Where Temple's bound loses for ¹A₁, ³A₁ and ³B₂ in LiH₃⁴⁺ (square, R = 1.5 bohr)

Two electrons move in the continuum around fixed nuclei: Li, H(1), H(2) and H(3) go round a square of side R, where R = 1.5. In atomic units Ĥ = h₁ + h₂ + 1/r₁₂, with h = −∇²/2 − 3/r_Li − 1/r_H(1) − 1/r_H(2) − 1/r_H(3). Energies omit the nuclear repulsion, 2·1/1.5 + 2·3/1.5 + 1/2.121 + 3/2.121 ≈ 7.219. The point group is C2v, with Li at (0, 0, 0.71), H(1) at (0, 1.06, −0.35), H(2) at (0, 0, −1.41) and H(3) at (0, −1.06, −0.35). In each of the sectors ¹A₁ (totally symmetric), ³A₁ and ³B₂ (transforming like y), the levels are E₀ ≤ E₁ ≤ …, with each multiplet counted once. How is a trial function's residual spread over kinetic energy, and what does weighting it gain?

Bounds are rounded outwards (lower ones and ρ down, upper ones up), and gaps and percentages come from the printed numbers. Gaps, w and w·m are rounded up, and shares of ‖r‖² down.

Certified lower bounds on the levels of h include −6.330 (1a₁), −3.613 (2a₁), −3.160 (1b₂), −2.376 (3a₁), −2.301 (4a₁), −2.021 (2b₂) and −1.548 (3b₂). Their sums bound the levels of Ĥ, as the repulsion is positive. Bazley's projection, 1/r₁₂ ≥ (Q r₁₂ Q)⁻¹ with Q spanned by the pairs of 34 orbitals, restores part of it:

sector | some low configurations without repulsion | Bazley's E₀ ≥ | Bazley's E₁ ≥
¹A₁ | (1a₁)² −12.660, 1a₁ 2a₁ −9.943, 1a₁ 3a₁ −8.706 | −11.113 | −9.202
³A₁ | 1a₁ 2a₁ −9.943, 1a₁ 3a₁ −8.706, 1a₁ 4a₁ −8.631 | −9.304 | −8.155
³B₂ | 1a₁ 1b₂ −9.490, 1a₁ 2b₂ −8.351, 1a₁ 3b₂ −7.878 | −8.823 | −7.783

For a normalized ψ of K symmetrized correlated Gaussians, λ = ⟨Ĥ⟩ is an upper bound and r = (Ĥ − λ)ψ is the residual. If λ < ρ ≤ E₁, then (Ĥ − E₀)(Ĥ − ρ) ≥ 0, which gives Temple's E₀ ≥ λ − ‖r‖²/(ρ − λ). Even with half its kinetic energy, h is certified to stay above −11.9. So with T the electrons' kinetic energy and any s > 0, Ĥ + c ≥ (T + s)/2 for c = 23.8 + s/2. Dividing the product by Ĥ + c discounts the residual's short wavelengths, and gives the weighted bound E₀ ≥ λ − μ(ρ + c)/(ρ − λ) for a certified μ ≥ 2⟨r|(T + s)⁻¹|r⟩. Both norms are rounded up far enough to cover the rounding of λ.

Both norms come from m(t) = ⟨r|exp(−tT)|r⟩, in which kinetic energies above about 1/t are damped: ‖r‖² = m(0), and μ must be at least 2∫exp(−st)m(t)dt over t > 0. That integrand is convex, so trapezoids overestimate it, and any μ ≥ Σ w·m will do. The weight w is exp(−st) times the lengths of the intervals beside t, with 2/s for the unbounded one. Each sector's first table has m for several bases, and that sum for the largest, all rounded up. Its second compares some smaller bases' gaps with their error, estimated by the height δ of their λ above the best one.

¹A₁ has ρ = −9.202, s = 5 and c = 26.3:

t | m, K = 16 | m, K = 64 | m, K = 256 | w | w·m
0 | 7.66 | 1.31 | 0.317 | 2.00×10⁻⁷ | 6.34×10⁻⁸
2×10⁻⁷ | not computed | not computed | 0.0413 | 1.00×10⁻⁶ | 4.13×10⁻⁸
1×10⁻⁶ | not computed | not computed | 0.00655 | 4.80×10⁻⁶ | 3.15×10⁻⁸
5×10⁻⁶ | not computed | 0.160 | 0.00146 | 1.90×10⁻⁵ | 2.78×10⁻⁸
2×10⁻⁵ | not computed | 0.0605 | 0.000608 | 9.50×10⁻⁵ | 5.78×10⁻⁸
0.0001 | 1.49 | 0.0203 | 0.000236 | 0.000480 | 1.14×10⁻⁷
0.0005 | 0.399 | 0.00606 | 7.96×10⁻⁵ | 0.00190 | 1.52×10⁻⁷
0.002 | 0.138 | 0.00189 | 2.86×10⁻⁵ | 0.00941 | 2.70×10⁻⁷
0.01 | 0.0381 | 0.000455 | 7.67×10⁻⁶ | 0.0457 | 3.51×10⁻⁷
0.05 | 0.00800 | 9.56×10⁻⁵ | 1.38×10⁻⁶ | 0.148 | 2.05×10⁻⁷
0.2 | 0.00144 | 1.54×10⁻⁵ | 1.80×10⁻⁷ | 0.203 | 3.66×10⁻⁸

The sum is at most 1.36×10⁻⁶. With μ = 1.36×10⁻⁶ and λ = −10.9651902 the gap is 1.36×10⁻⁶·17.098/1.7631902 ≤ 0.0000132, against Temple's 0.317/1.7631902 ≤ 0.180. So E₀ ∈ [−10.9652034, −10.9651902].

K | λ | δ | ‖r‖² | μ | Temple gap/δ | weighted gap/δ
4 | −10.904 | 0.0612 | 23.0 | 0.122 | 221 | 20
8 | −10.949 | 0.0162 | 13.3 | 0.0313 | 470 | 19
16 | −10.9620 | 0.00319 | 7.66 | 0.00678 | 1364 | 21
32 | −10.96479 | 0.000400 | 3.08 | 0.000930 | 4368 | 23
64 | −10.965154 | 3.62×10⁻⁵ | 1.31 | 9.25×10⁻⁵ | 20524 | 25

³A₁ has ρ = −8.155, s = 5 and c = 26.3:

t | m, K = 16 | m, K = 64 | m, K = 256 | w | w·m
0 | 6.93 | 1.63 | 0.326 | 1.00×10⁻⁶ | 3.26×10⁻⁷
1×10⁻⁶ | not computed | not computed | 0.0256 | 5.00×10⁻⁶ | 1.28×10⁻⁷
5×10⁻⁶ | not computed | not computed | 0.00840 | 1.90×10⁻⁵ | 1.60×10⁻⁷
2×10⁻⁵ | not computed | 0.187 | 0.00325 | 9.50×10⁻⁵ | 3.09×10⁻⁷
0.0001 | 2.17 | 0.0701 | 0.00118 | 0.000480 | 5.67×10⁻⁷
0.0005 | 0.778 | 0.0211 | 0.000377 | 0.00190 | 7.17×10⁻⁷
0.002 | 0.386 | 0.00756 | 0.000139 | 0.00941 | 1.31×10⁻⁶
0.01 | 0.107 | 0.00207 | 3.76×10⁻⁵ | 0.0457 | 1.72×10⁻⁶
0.05 | 0.0206 | 0.000409 | 7.71×10⁻⁶ | 0.148 | 1.15×10⁻⁶
0.2 | 0.00365 | 5.98×10⁻⁵ | 1.15×10⁻⁶ | 0.203 | 2.34×10⁻⁷

The sum is at most 6.63×10⁻⁶. With μ = 6.65×10⁻⁶ and λ = −9.287767 the gap is 6.65×10⁻⁶·18.145/1.132767 ≤ 0.000107, against Temple's 0.326/1.132767 ≤ 0.288. So E₀ ∈ [−9.287874, −9.287767].

K | λ | δ | ‖r‖² | μ | Temple gap/δ | weighted gap/δ
1 | −8.519 | 0.769 | 26.0 | 1.15 | 93 | 75
2 | −9.069 | 0.219 | 25.0 | 0.365 | 125 | 33
4 | −9.194 | 0.0938 | 17.7 | 0.126 | 182 | 23
8 | −9.256 | 0.0318 | 12.5 | 0.0563 | 357 | 29
32 | −9.2864 | 0.00137 | 2.73 | 0.00285 | 1761 | 33

³B₂ has ρ = −7.783, s = 5 and c = 26.3:

t | m, K = 16 | m, K = 64 | m, K = 256 | w | w·m
0 | 4.69 | 1.16 | 0.295 | 1.00×10⁻⁶ | 2.95×10⁻⁷
1×10⁻⁶ | not computed | not computed | 0.0189 | 5.00×10⁻⁶ | 9.45×10⁻⁸
5×10⁻⁶ | not computed | not computed | 0.00542 | 1.90×10⁻⁵ | 1.03×10⁻⁷
2×10⁻⁵ | not computed | 0.0945 | 0.00212 | 9.50×10⁻⁵ | 2.02×10⁻⁷
0.0001 | 0.948 | 0.0360 | 0.000736 | 0.000480 | 3.54×10⁻⁷
0.0005 | 0.365 | 0.0111 | 0.000253 | 0.00190 | 4.81×10⁻⁷
0.002 | 0.171 | 0.00430 | 0.000104 | 0.00941 | 9.79×10⁻⁷
0.01 | 0.0528 | 0.00134 | 3.33×10⁻⁵ | 0.0457 | 1.53×10⁻⁶
0.05 | 0.0165 | 0.000323 | 6.95×10⁻⁶ | 0.148 | 1.03×10⁻⁶
0.2 | 0.00322 | 4.74×10⁻⁵ | 7.95×10⁻⁷ | 0.203 | 1.62×10⁻⁷

The sum is at most 5.24×10⁻⁶. With μ = 5.24×10⁻⁶ and λ = −8.7980303 the gap is 5.24×10⁻⁶·18.517/1.0150303 ≤ 0.0000956, against Temple's 0.295/1.0150303 ≤ 0.291. So E₀ ∈ [−8.7981259, −8.7980303].

K | λ | δ | ‖r‖² | μ | Temple gap/δ | weighted gap/δ
1 | −8.032 | 0.766 | 23.1 | 1.09 | 121 | 106
2 | −8.578 | 0.220 | 23.3 | 0.364 | 133 | 39
4 | −8.722 | 0.0760 | 16.6 | 0.113 | 233 | 29
8 | −8.777 | 0.0210 | 10.2 | 0.0385 | 489 | 34

At most 2.72 m(t) of ‖r‖² can lie at kinetic energies T < 1/t, so the rest lies higher. That share is shown for the largest basis, using a lower bound on its ‖r‖². The table also gives the factors by which the error and the two norms fall as K grows, and the enclosure's width relative to the ionization energy (the ion's ground energy, from a separate trial function, less this level's upper bound: −6.327 + 10.965 = 4.638 for ¹A₁, −6.327 + 9.287 = 2.960 for ³A₁, −6.327 + 8.798 = 2.471 for ³B₂).

sector | share of ‖r‖² | K | δ falls by | μ by | ‖r‖² by | width | seconds for the largest basis
¹A₁ | 1 − 2.72·0.00655/0.315 ≥ 94% at T > 1000000 | 16 → 64 | 88 | 73 | 5.8 | 0.00028% | 94
³A₁ | 1 − 2.72·0.0256/0.325 ≥ 78% at T > 1000000 | 4 → 32 | 68 | 44 | 6.5 | 0.0036% | 91
³B₂ | 1 − 2.72·0.0189/0.294 ≥ 82% at T > 1000000 | 2 → 8 | 10 | 9.5 | 2.3 | 0.0039% | 95